Ising chain, with J₁, J₂, K, L and h

An infinite chain has spins σ = ±1. The energy is the sum over i of w = J₁σᵢ₋₁σᵢ + J₂σᵢ₋₂σᵢ + Kσᵢ₋₂σᵢ₋₁σᵢ + Lσᵢ₋₄σᵢ₋₃σᵢ₋₁σᵢ − hσᵢ. Bound the least energy per site, E₀, over all sequences, for (J₁, J₂, K, L, h) = (1, −2, −2, 2, 1), (1, 1, 1, 5, 17) and (2, 1, −2, 2, 3).

A sequence is a walk v → v′ on 16 states, the last four symbols, and w(x) is the cost of appending x. For any function u, u(v′) − u(v) telescopes, so E₀ ≥ min [w + u(v′) − u(v)] over all steps. Any cycle's mean cost is an upper bound, and the best u reaches the minimum mean cycle.

For (1, −2, −2, 2, 1), no step is cheaper than appending − to ++−+, so E₀ ≥ −1 − 2 − 2 − 2 + 1 = −6. Let fₖ(v) = min [w + fₖ₋₁(v′)], with f₀ = 0, be the least cost of k steps from v.

v | w(+) | w(−) | f₁ | f₂ | f₃ | f₄ | f₅ | f₆ | f₇ | f₈
++++ | −2 | 2 | −2 | −4 | −8 | −10 | −12 | −14 | −18 | −20
+++− | −4 | 4 | −4 | −10 | −10 | −12 | −14 | −20 | −22 | −24
++−+ | 6 | −6 | −6 | −6 | −8 | −10 | −16 | −18 | −20 | −24
++−− | −4 | 4 | −4 | −6 | −10 | −12 | −14 | −20 | −22 | −24
+−++ | −6 | 6 | −6 | −12 | −14 | −16 | −20 | −22 | −24 | −26
+−+− | 0 | 0 | 0 | −2 | −4 | −10 | −12 | −14 | −18 | −20
+−−+ | 2 | −2 | −2 | −6 | −8 | −10 | −16 | −18 | −20 | −24
+−−− | 0 | 0 | 0 | −6 | −10 | −14 | −16 | −20 | −24 | −26
−+++ | −6 | 6 | −6 | −8 | −10 | −14 | −16 | −18 | −20 | −24
−++− | 0 | 0 | 0 | −6 | −6 | −10 | −12 | −16 | −20 | −22
−+−+ | 2 | −2 | −2 | −4 | −10 | −12 | −14 | −18 | −20 | −22
−+−− | 0 | 0 | 0 | −2 | −6 | −10 | −14 | −16 | −20 | −24
−−++ | −2 | 2 | −2 | −8 | −10 | −12 | −16 | −18 | −20 | −22
−−+− | −4 | 4 | −4 | −6 | −8 | −14 | −16 | −18 | −22 | −24
−−−+ | 6 | −6 | −6 | −10 | −12 | −14 | −20 | −22 | −24 | −28
−−−− | −4 | 4 | −4 | −10 | −14 | −16 | −18 | −24 | −26 | −28

Cutting the walk into free pieces of k steps gives E₀ ≥ min fₖ/k = −6, −6, −14/3, −4, −4, −4, −26/7, −7/2. Karp's algorithm finds the cycle (++++−+−−−−+−), which gives E₀ ≤ −8/3, leaving gaps of 50%, 50%, 30%, 20%, 20%, 20%, 16%, 13%. Gaps are relative to the full range of the energy per site, from the minimum to the maximum mean cycle, 20/3. Take u = min [fₖ + (8/3)k] over k = 0 to 8. Then no excess Δ = w + u(v′) − u(v) + 8/3 is negative:

v | u | Δ(+) | Δ(−)
++++ | 0 | 2/3 | 0
+++− | −14/3 | 0 | 22/3
++−+ | −10/3 | 16/3 | 0
++−− | −4 | 0 | 16/3
+−++ | −20/3 | 0 | 14
+−+− | 0 | 2/3 | 0
+−−+ | −8/3 | 14/3 | 0
+−−− | −16/3 | 4/3 | 0
−+++ | −10/3 | 0 | 22/3
−++− | −4/3 | 2/3 | 0
−+−+ | −2 | 0 | 8/3
−+−− | −8/3 | 8/3 | 0
−−++ | −8/3 | 0 | 6
−−+− | −10/3 | 0 | 22/3
−−−+ | −20/3 | 38/3 | 0
−−−− | −8 | 0 | 20/3

Δ vanishes along −−+− → −+−+ → +−++ → −+++ → ++++ → +++− → ++−+ → +−+− → −+−− → +−−− → −−−− → −−−+ → −−+−, which repeats (++++−+−−−−+−), so E₀ = (J₂ − 3L)/3 = −8/3. No other cycle ties. A cheapest fault, …(++++−+−−−−+−) +++++−+−−−−+− (++++−+−−−−+−)…, pays 2/3 on ++++ → ++++. Now vary h ≥ 0 alone. As E₀ is concave, certificates at the crossings and limits (not shown) prove the whole table.

a ground state | E₀ | range
(+−+−−−−) | (3h − 19)/7 | 0 ≤ h ≤ 1/9
(++++−+−−−−+−) | −8/3 | 1/9 ≤ h ≤ 11/9
(++++−+−) | (−15 − 3h)/7 | 11/9 ≤ h ≤ 2
(+) | −1 − h | h ≥ 2

For (1, 1, 1, 5, 17), no step is cheaper than appending + to +++−, so E₀ ≥ −1 + 1 − 1 − 5 − 17 = −23.

v | w(+) | w(−) | f₁ | f₂ | f₃ | f₄ | f₅ | f₆
++++ | −9 | 9 | −9 | −18 | −27 | −46 | −65 | −74
+++− | −23 | 23 | −23 | −36 | −55 | −74 | −83 | −92
++−+ | −13 | 13 | −13 | −32 | −51 | −60 | −69 | −78
++−− | −23 | 23 | −23 | −46 | −55 | −74 | −83 | −92
+−++ | −19 | 19 | −19 | −38 | −47 | −56 | −65 | −84
+−+− | −13 | 13 | −13 | −36 | −55 | −74 | −83 | −92
+−−+ | −23 | 23 | −23 | −32 | −51 | −60 | −69 | −78
+−−− | −13 | 13 | −13 | −26 | −35 | −54 | −65 | −84
−+++ | −19 | 19 | −19 | −28 | −37 | −46 | −65 | −84
−++− | −13 | 13 | −13 | −26 | −45 | −64 | −73 | −82
−+−+ | −23 | 23 | −23 | −42 | −61 | −70 | −79 | −88
−+−− | −13 | 13 | −13 | −36 | −45 | −64 | −73 | −82
−−++ | −9 | 9 | −9 | −28 | −37 | −46 | −55 | −74
−−+− | −23 | 23 | −23 | −46 | −65 | −84 | −93 | −102
−−−+ | −13 | 13 | −13 | −22 | −41 | −52 | −71 | −80
−−−− | −23 | 23 | −23 | −36 | −45 | −64 | −75 | −94

So E₀ ≥ min fₖ/k = −23, −23, −65/3, −21, −93/5, −17. Karp's algorithm finds the cycle (++++−), which gives E₀ ≤ −13, leaving gaps of 28%, 28%, 24%, 22%, 16%, 11%. Gaps are relative to the full range, 36. Take u = min [fₖ + 13k] over k = 0 to 6. Then no excess Δ = w + u(v′) − u(v) + 13 is negative:

v | u | Δ(+) | Δ(−)
++++ | 0 | 4 | 0
+++− | −22 | 0 | 36
++−+ | −12 | 0 | 16
++−− | −22 | 0 | 52
+−++ | −12 | 0 | 32
+−+− | −22 | 0 | 36
+−−+ | −12 | 0 | 16
+−−− | −6 | 0 | 16
−+++ | −6 | 0 | 16
−++− | −12 | 0 | 16
−+−+ | −22 | 0 | 36
−+−− | −12 | 0 | 32
−−++ | −2 | 0 | 12
−−+− | −32 | 0 | 56
−−−+ | −6 | 4 | 0
−−−− | −16 | 0 | 36

Δ vanishes along +++− → ++−+ → +−++ → −+++ → ++++ → +++−, which repeats (++++−), so E₀ = (J₁ + J₂ − K − 3L − 3h)/5 = −13. No other cycle ties. A cheapest fault, …(++++−) +++++− (++++−)…, pays 4 on ++++ → ++++. Now vary h ≥ 0 alone.

a ground state | E₀ | range
(++−−) | −6 | 0 ≤ h ≤ 16/3
(++++−) | (−14 − 3h)/5 | 16/3 ≤ h ≤ 27
(+) | 8 − h | h ≥ 27

For (2, 1, −2, 2, 3), no step is cheaper than appending + to ++−−, so E₀ ≥ −2 − 1 − 2 − 2 − 3 = −10.

v | w(+) | w(−) | f₁ | f₂ | f₃ | f₄ | f₅ | f₆
++++ | 0 | 0 | 0 | −4 | −6 | −8 | −12 | −14
+++− | −4 | 4 | −4 | −6 | −8 | −12 | −14 | −18
++−+ | 2 | −2 | −2 | −2 | −8 | −10 | −12 | −14
++−− | −10 | 10 | −10 | −12 | −12 | −16 | −22 | −24
+−++ | −4 | 4 | −4 | −8 | −8 | −12 | −14 | −16
+−+− | 0 | 0 | 0 | −6 | −8 | −10 | −12 | −18
+−−+ | −2 | 2 | −2 | −2 | −6 | −12 | −14 | −14
+−−− | −6 | 6 | −6 | −8 | −12 | −14 | −18 | −22
−+++ | −4 | 4 | −4 | −4 | −8 | −10 | −12 | −16
−++− | 0 | 0 | 0 | −10 | −12 | −12 | −16 | −22
−+−+ | −2 | 2 | −2 | −6 | −10 | −10 | −14 | −16
−+−− | −6 | 6 | −6 | −8 | −8 | −12 | −18 | −20
−−++ | 0 | 0 | 0 | −4 | −10 | −12 | −12 | −16
−−+− | −4 | 4 | −4 | −6 | −10 | −14 | −14 | −18
−−−+ | 2 | −2 | −2 | −6 | −8 | −12 | −16 | −16
−−−− | −10 | 10 | −10 | −12 | −16 | −18 | −22 | −26

So E₀ ≥ min fₖ/k = −10, −6, −16/3, −9/2, −22/5, −13/3. Karp's algorithm finds the cycle (++−−), which gives E₀ ≤ −3, leaving gaps of 54%, 23%, 18%, 12%, 11%, 10%. Gaps are relative to the full range, 13. Take u = min [fₖ + 3k] over k = 0 to 6. Then no excess Δ = w + u(v′) − u(v) + 3 is negative:

v | u | Δ(+) | Δ(−)
++++ | 0 | 3 | 2
+++− | −1 | 0 | 1
++−+ | 0 | 3 | 1
++−− | −7 | 0 | 16
+−++ | −2 | 0 | 5
+−+− | 0 | 2 | 0
+−−+ | 0 | 0 | 3
+−−− | −4 | 0 | 5
−+++ | −1 | 0 | 7
−++− | −4 | 7 | 0
−+−+ | −1 | 0 | 6
−+−− | −3 | 0 | 8
−−++ | −1 | 3 | 0
−−+− | −2 | 0 | 6
−−−+ | −1 | 5 | 0
−−−− | −8 | 0 | 13

Δ vanishes along ++−− → +−−+ → −−++ → −++− → ++−−, which repeats (++−−), so E₀ = −J₂ − L = −3. No other cycle ties. A cheapest fault, …(++−−) ++++−− (++−−)…, pays 3 on −−++ → −+++, 2 on ++++ → +++− and 1 on +++− → ++−−, or 6 in all. Now vary K alone.

a ground state | E₀ | range
(+) | 2 + K | K ≤ −5
(++−−) | −3 | −5 ≤ K ≤ 3
(++−) | −K | K ≥ 3